Proving the ground-state spin of a seven-site cluster with nine bonds as the repulsion varies

The seven sites have one orbital each, and the nine bonds are 1–2–…–7, 1–4, 2–5 and 5–7. The Hamiltonian is H = −t Σ hᵢⱼ + U Σ nᵢ↑nᵢ↓, where hᵢⱼ = Σσ (c†ᵢσ cⱼσ + h.c.) hops along a bond. Here t = 1, so energies are in units of t.

E(S) is the finite model's lowest energy with nine electrons and total spin S. Which spin is lowest at each point of 1.5 ≤ U ≤ 6?

Lower bounds are rounded down, intervals where the spin is proved are rounded inwards, and those that contain a crossing outwards. Percentages come from the printed intervals.

The one-electron levels are −2.732, −1.562, 0 (twice), 0.732, 1 and 2.562, so nine free electrons leave an open shell, with one in the orbital at 0.732. Values on a grid prove nothing in between, but each E is a minimum of functions linear in U, and so is concave. It therefore lies above the chord through any two lower bounds, between their points, and below the straight line ⟨H(U)⟩ of any one trial state, whose slope is that state's number of doubly occupied sites. The lower bounds below come from verified Cholesky factorizations (the numbers of multiplets are 490 for S = 1/2 and 224 for S = 3/2; 0.6 s in all), and the lines from the lowest state at each point, rounded upwards.

U | E(1/2) ≥ | line above E(1/2) | E(3/2) ≥ | line above E(3/2) | other spins ≥
1.5 | −3.5476 | −7.6333 + 2.7239U | −3.2082 | −6.7568 + 2.3658U | −1.2937
2.9 | 0.0267 | −6.9428 + 2.4034U | 0.0289 | −6.5345 + 2.2633U | 1.5063
3 | 0.2665 | −6.9083 + 2.3917U | 0.2549 | −6.5161 + 2.2571U | 1.7063
4 | 2.6060 | −6.5653 + 2.2929U | 2.4835 | −6.3259 + 2.2024U | 3.7063
6 | 6.9822 | −5.7383 + 2.1202U | 6.8075 | −5.9631 + 2.1285U | 7.7063

The lines above E(3/2) from U = 4 and 6 meet at U ≈ 4.90934, at a height of 4.4864. The nearest rival chord, under E(1/2), is at 4.5957 there and clears both ends too, so S = 3/2 on that whole interval. Between U = 2.9 and 3, the chord under E(3/2) minus the line −6.9428 + 2.4034U above E(1/2) goes from 0.00184 to −0.0125, which gives S = 1/2 from 2.9 up to 2.9128. Between U = 4 and 3, the chord under E(1/2) minus the line −6.3259 + 2.2024U above E(3/2) goes from 0.1223 to −0.0148, which gives S = 3/2 from 4 down to 3.108. The points were chosen one at a time, each near the middle of a long stretch that was still open. Using every interval's chords and the lines from its two ends, they decide this much:

point added | proved | share of the range left open
1.5 and 6 | S = 1/2 on (1.5, 2.18); S = 3/2 on (5.18, 6) | 67%
4 | S = 1/2 on (1.5, 2.25); S = 3/2 on (3.53, 6) | 28%
3 | S = 1/2 on (1.5, 2.85); S = 3/2 on (2.97, 6) | 2.7%
2.9 | S = 1/2 on (1.5, 2.9128); S = 3/2 on (2.9176, 6) | 0.11%

The doublet and the quartet cross somewhere in 2.9128 ≤ U ≤ 2.9176. At U = 2.9 their lines' slopes are 2.4034 and 2.2633, so raising U favours the quartet.